Weighted clusters for the spin-1/2 Heisenberg model on a modulated checkerboard lattice, J = (1, 0.2, 0.6, 0.3)

Spins 1/2 sit on an infinite checkerboard lattice with a periodic pattern of couplings. Its 2D cell has four sites (A1 to A4), and A2(−1,0) is A2 shifted by (−1,0) cells. Each cell's twelve bonds form four symmetry classes:
class 1, J₁ = 1: A1–A4, A2–A3 (making dimers)
class 2, J₂ = 0.2: A1–A2, A1–A3, A2–A4, A3–A4 (making squares)
class 3, J₃ = 0.6: A1–A2(−1,0), A1–A3(0,−1), A2–A4(0,−1), A3–A4(−1,0) (making squares)
class 4, J₄ = 0.3: A1–A4(−1,−1), A2–A3(1,−1) (making dimers)
H = Σ J Sᵢ·Sⱼ counts each bond once, with ħ = 1. Bound the ground-state energy per site, e.

Bounds are rounded outwards (lower ones down, upper ones up), and a tiny safety margin can shift even round values. Gaps and percentages come from the printed numbers.

Let c₁, c₂, c₃, c₄ be the means of ⟨S·S⟩ over each class. Then e = 0.5 c₁ + 0.2 c₂ + 0.6 c₃ + 0.15 c₄. Adding angular momenta shows c₁ + c₄ ≥ −1 on a two-arm star (A1, A4, A4(−1,−1)), c₁ + 2c₃ ≥ −5/4 on a three-arm star (A1, A4, A2(−1,0), A3(0,−1)), c₁ + c₃ + c₄ ≥ −5/4 on a three-arm star (A1, A4, A2(−1,0), A4(−1,−1)) and c₁ + 2c₂ ≥ −3/4 on a triangle (A1, A2, A3). Multiplying by 0.05, 0.25, 0.1 and 0.1 and summing gives e ≥ −0.5625.

Any state bounds e from above. These repeat a unit along the given cell vectors, perhaps with commuting or disjoint gates on top, so that interval arithmetic can evaluate them on the infinite lattice.
optimized unit | repeated by | e ≤
eight unentangled spins | (1,0) (0,2) | −0.2375 + 10⁻⁶
eight spins with 24 commuting gates exp(−iθSᶻSᶻ), one a bond, in local axes | (1,0) (0,2) | −0.3812
one 16-site cluster | (1,0) (0,4) | −0.3984
one 16-site cluster joined by two 4-site gates | (1,0) (0,4) | −0.4001

For Anderson's cluster bound, spread one cell's total couplings, 2 for c₁, 0.8 for c₂, 2.4 for c₃ and 0.6 for c₄, over the matching terms in a cluster, to make an operator W. Averaged over its symmetry copies, ⟨W⟩ = 4e in the ground state, so e ≥ λ/4 for its lowest eigenvalue λ. The weights can be tuned, and other terms added with weights that cancel over equivalent places, since neither changes that average. These are six of 50 clusters tried with tuned weights, each the best trade-off of bound and simplicity in its size range, except V, picked as a weaker contrast:
I, A1 with its six neighbours: A1, A4(−1,−1), A4, A2(−1,0), A3(0,−1), A2, A3
II, A1 with its six neighbours and two further sites: A1, A4(−1,−1), A4, A2(−1,0), A3(0,−1), A2, A3, A2(0,1), A3(1,0)
III, A1 with its six neighbours and four further sites: A1, A4(−1,−1), A4, A1(−1,−1), A2(−1,0), A3(0,−1), A2, A3, A1(1,1), A2(0,1), A3(1,0)
IV, a class-1 bond with its eight neighbours and two further sites: A1, A4, A2, A3, A1(1,1), A4(−1,−1), A1(−1,−1), A4(1,1), A2(−1,0), A2(0,1), A3(1,0), A3(0,−1)
V, a tetrahedron with eight of its twelve neighbours: A1, A2(−1,0), A3(0,−1), A4(−1,−1), A2, A3, A1(−1,0), A1(0,−1), A4(−1,0), A4(0,−1), A2(−1,−1), A3(−1,−1)
VI, a class-1 bond with its eight neighbours and six further sites: A1, A4, A2, A3, A1(1,1), A4(−1,−1), A1(−1,−1), A4(1,1), A2(−1,0), A2(0,1), A3(1,0), A3(0,−1), A2(1,1), A2(−1,−1), A3(1,1), A3(−1,−1)

The table has certified lower bounds on e, with the number of free weights in brackets. The gap is from a row's best bound to the best trial state's energy, relative to that energy's magnitude, 0.4001.
cluster | sites | bonds by class | equal weights | tuned weights | added pair terms | added four-site terms | gap | seconds
I | 7 | 2+4+4+2 | −0.5376 | −0.4443 (4) | none free | none free | 11% | <0.1
II | 9 | 2+4+6+3 | −0.5152 | −0.4425 (6) | −0.4425 (9) | −0.4425 (57) | 11% | 0.3
III | 11 | 3+4+8+4 | −0.4989 | −0.4407 (9) | −0.4407 (17) | not run | 10% | 0.5
IV | 12 | 4+4+8+4 | −0.4725 | −0.4407 (4) | −0.4407 (6) | −0.4407 (16) | 10% | 0.9
V | 12 | 4+8+8+2 | −0.5093 | −0.5092 (1) | none free | none free | 27% | 0.2
VI | 16 | 6+12+8+4 | −0.5041 | −0.4407 (7) | −0.4406 (14) | not run | 10% | 24
On VI, tuned weights close 61% of the gap from −0.5041 and added pair terms 0.096%. The 11 sites of III beat the 12 of V by 0.0685.

Number the sites of III from 1 to 11. Each row's terms share its weight evenly.
for | terms | equal weight | mean in a ground state of that W | tuned weight
c₁ | 1–3 | 2/3 | −0.484 | 1.795
c₁ | 2–4 | 2/3 | −0.668 | 0.2
c₁ | 7–8 | 2/3 | −0.750 | 0.005
c₂ | 1–7, 1–8 | 0.4 | 0.000 | 0.398
c₂ | 3–7, 3–8 | 0.4 | 0.000 | 0.402
c₃ | 1–5, 1–6 | 0.6 | −0.356 | 1.054
c₃ | 2–5, 2–6 | 0.6 | −0.207 | 0.31
c₃ | 3–10, 3–11 | 0.6 | −0.344 | 0.938
c₃ | 9–10, 9–11 | 0.6 | −0.499 | 0.098
c₄ | 1–2 | 0.15 | 0.091 | 0.135
c₄ | 3–9 | 0.15 | 0.184 | 0.119
c₄ | 5–6 | 0.15 | 0.250 | 0.22
c₄ | 10–11 | 0.15 | 0.250 | 0.126
Equal weights let c₃ be −0.499 on 9–10 but −0.207 on the equivalent 2–5. Tuning gives these two terms the weights 0.049 and 0.16, and both means become −0.229 in a mixture of the tuned W's lowest states. For total Sᶻ = 1/2, 3/2, 5/2, 7/2, 9/2, W's lowest levels are −1.7628, −1.7622, −1.6967, −1.5135, −1.1624, and no other sector goes below the least of them. With these rounded weights, interval Cholesky factorization proves W ≥ −1.7629, so e ≥ −0.4408. The table's −0.4407 comes from a separate certificate, with the weights tuned to seven decimals.

The best lower bound is the table's entry for VI with added pair terms, whose certificate isn't printed. So −0.4406 ≤ e ≤ −0.4001, which is 0.1626 to 0.2031 below the unentangled state's −0.2375. Diagonalizing 16 sites with periods (2,0) (0,2) gives an uncertified −0.4424, which the lower bound rules out for the infinite lattice.
uncertified mean | optimum of cluster VI | best trial state | difference × coefficient in e
c₁ | −0.6297 | −0.6520 | −0.0112
c₂ | −0.0012 | 0.0000 | 0.0002
c₃ | −0.2283 | −0.1337 | 0.0568
c₄ | 0.0766 | 0.0403 | −0.0054
The last column adds up to 0.0404, which differs from cluster VI's gap of 0.0405 owing to rounding.

Retuning cluster IV, without added terms, at other values of J₄ gives these bounds, beside its uncertified means:
J₄ | e ≥ | c₁ | c₂ | c₃ | c₄
−0.3 | −0.4814 | −0.53 | −0.004 | −0.31 | 0.18
−0.1 | −0.4646 | −0.56 | −0.003 | −0.29 | 0.15
0.1 | −0.4507 | −0.60 | −0.002 | −0.26 | 0.12
0.5 | −0.4360 | −0.66 | −0.001 | −0.19 | 0.01
0.7 | −0.4399 | −0.65 | −0.001 | −0.13 | −0.10
1.1 | −0.4973 | −0.44 | −0.01 | −0.02 | −0.48
Used as a trial state at another J₄, the original ground state has energy e + (0.5 c₄)(J₄ − 0.3), which can't be below that row's bound. Since e ≤ −0.4001, J₄ = 0.7 gives c₄ ≥ (−0.4399 + 0.4001)/0.2 ≥ −0.199.